The 2pπ level of NH⁷⁺ at R = 1.5 bohr

An electron in ℝ³ has H = −½Δ − 7/r_A − 1/r_B in atomic units, with A and B fixed 1.5 apart. In ξ = (r_A+r_B)/1.5 and η = (r_B−r_A)/1.5, 2pπ has axial angular momentum m = 1, no node in ξ and no node in η. We enclose the 2pπ eigenvalue E.

Bounds are rounded outwards (lower ones down, upper ones up). Gaps and percentages come from the printed numbers, unless stated otherwise.

At R = 0 the level is the 2p state of charge 8, at −8. At large R, 2pπ becomes A's n = 2 parabolic state with n₁ = 0, n₂ = 0, at −49/8. The multipole series −49/8 − 1/R + 6/(49R³) estimates −6.7554, without proof.

With E = −(8/9)p², 2r_Ar_B(H−E) splits into
X = −∂(ξ²−1)∂ + 1/(ξ²−1) + p²(ξ²−1) − 12ξ on ξ > 1 and Y = −∂(1−η²)∂ + 1/(1−η²) + p²(1−η²) − 9η on |η| < 1.
Let α be X's lowest eigenvalue, and β Y's lowest. Both grow with p, and they cancel at the p of 2pπ. So any p and λ with α ≥ λ ≥ −β prove E ≥ −(8/9)p², and the reverse inequalities prove the reverse.

For a lower bound take p = 2.77 and λ = −3.3, and put ν = 12/2p = 600/277 and x = 5.54(ξ−1). Expand in Laguerre functions, f = √x e^(−x/2) Σ cₖLₖ⁽¹⁾(x), whose squared norms go as the binomials C(k+1,1). X is the diagonal 11.08(k+1) − ν(ν−1) − 12, plus D†D with D = x d/dx + x/2 − 323/277, minus 2.77/(x+11.08). D†D is a sum of squares that link neighbouring k. The last term is −1/4 plus more squares, since f²x/(x+11.08) is the minimum of (f−d)² + xd²/11.08 over a second series d with coefficients dₖ. Dropping the squares that reach k ≥ 2 can only lower X + 3.3. It leaves a diagonal tail ≥ 21.7 and this form, exact in the proof and rounded here:
−0.3958c₀² + 21.37c₁² + (0.6661c₀ + 2c₁)² + 0.25(c₀ − d₀)² + 0.5(c₁ − d₁)² + 0.04513(d₀ − d₁)².
Gaussian elimination, here and below on the exact form, gives the pivots 0.295 (d₀), 0.0861 (c₀), 0.521 (d₁), 5.24 (c₁). Each negative one counts an eigenvalue under λ, and with no negative pivot, α ≥ −3.3.

On series Σ (2l+1)uₗPₗ⁽¹⁾(η) of associated Legendre functions, Y − 3.3 has the form Σ C(l+1,2)[(2l+1)(l²+l−12.3)uₗ² + 9(l+2)(uₗ−uₗ₊₁)² + 7.6729(l+2)(l+3)(uₗ−uₗ₊₂)²/(2l+3)]. Dropping the squares that reach l ≥ 7 leaves a tail ≥ 43.7 and this symmetric 6×6 band matrix:
l | diagonal | to l+1 | to l+2 | pivot
1 | 14.51 | −27 | −18.41 | 14.5
2 | 106.3 | −108 | −65.77 | 56.0
3 | 537.3 | −270 | −153.5 | 153
4 | 1862 | −540 | −293.0 | 535
5 | 4559 | −945 | – | 2616
6 | 9346 | – | – | 8348
With no negative pivot, β ≥ 3.3 and E ≥ −(8/9)(2.77)² ≥ −6.821.

For an upper bound keep every square, but set the coefficients with k ≥ 2 or l ≥ 7 to zero, which can only raise α and β. At p = 2.75, λ = −3.35 and ν = 24/11, X + 3.35 gives
−0.4785c₀² + 21.04c₁² + (0.6818c₀ + 2c₁)² + 2(−0.3182c₁)² + 0.25(c₀ − d₀)² + 0.5(c₁ − d₁)² + 0.04545(d₀ − d₁)² + 0.1364d₁²,
which is about −1.2 at (d₀, c₀, d₁, c₁) = (9, 11, 0, −1), so α < −3.35. Y − 3.35 gives Σ C(l+1,2)[(2l+1)(l²+l−12.35)uₗ² + 9(l+2)(uₗ−uₗ₊₁)² + 7.5625(l+2)(l+3)(uₗ−uₗ₊₂)²/(2l+3)], which is about −714 at (u₁, u₂, u₃, u₄, u₅, u₆) = (100, 43, 14, 4, 1, 0). So β < 3.35 and E < −6.722.

Keeping N Laguerre and L Legendre terms, and tuning p, gives these bounds on E. The spreads are the distances between the two bounds on α, and on β, at the true p.
N | L | α spread | β spread | lower | upper | gap/(−E) | time
0 | 0 | – | – | −21.2 | none | – | 6 ms
2 | 2 | 0.0006 | 9 | −15.7 | −5.9 | 145% | 8 ms
2 | 4 | 0.0006 | 0.9 | −7.36 | −6.72 | 9.5% | 9 ms
2 | 6 | 0.0006 | 0.008 | −6.7646 | −6.7598 | 0.071% | 6 ms
2 | 8 | 0.0006 | 2×10⁻⁵ | −6.76043 | −6.76005 | 0.0056% | 7 ms
3 | 8 | 8×10⁻⁶ | 2×10⁻⁵ | −6.760140 | −6.760125 | 0.00022% | 7 ms
4 | 10 | 2×10⁻⁷ | 1×10⁻⁸ | −6.76012707 | −6.76012693 | 2.1×10⁻⁶% | 8 ms
The first row, with no squares, solves 4p + 6/p − 36/p² = 19.25. With long cuts but one whole group of squares omitted, the bound is −11.4 without p²(1−η²) (69% too low), −9.33 without 9(1−η) (38% too low), −6.97 without D†D (3.1% too low) and −6.783 without the differences of the dₖ (0.34% too low). The estimate −6.7554 was 0.070% too high.

Uncertified, the eigenfunctions of X and Y for 2pπ have ⟨ξ⟩ = 1.402, ⟨ξ²⟩ = 2.044, ⟨η⟩ = 0.654 and ⟨η²⟩ = 0.485. So ⟨1/r_A⟩ = (4/3)(1.402 + 0.654)/(2.044 − 0.485) = 1.76, ⟨1/r_B⟩ = (4/3)(1.402 − 0.654)/(2.044 − 0.485) = 0.640. Their unrounded values give ⟨−½Δ⟩ = 6.19 and, by the virial theorem, dE/dR = 0.38.

Changing the number of η nodes from 0, cuts that reach a gap of 0.01% before rounding give:
level | ξ, η nodes | p | N | L | E
2pπ | 0, 0 | 2.8 | 2 | 7 | [−6.7607, −6.7600]
3dπ | 0, 1 | 2.0 | 3 | 7 | [−3.4302, −3.4299]
4fπ | 0, 2 | 1.5 | 4 | 7 | [−2.0549, −2.0546]
5gπ | 0, 3 | 1.2 | 4 | 8 | [−1.3004, −1.3001]
6hπ | 0, 4 | 1.0 | 5 | 9 | [−0.89559, −0.89555]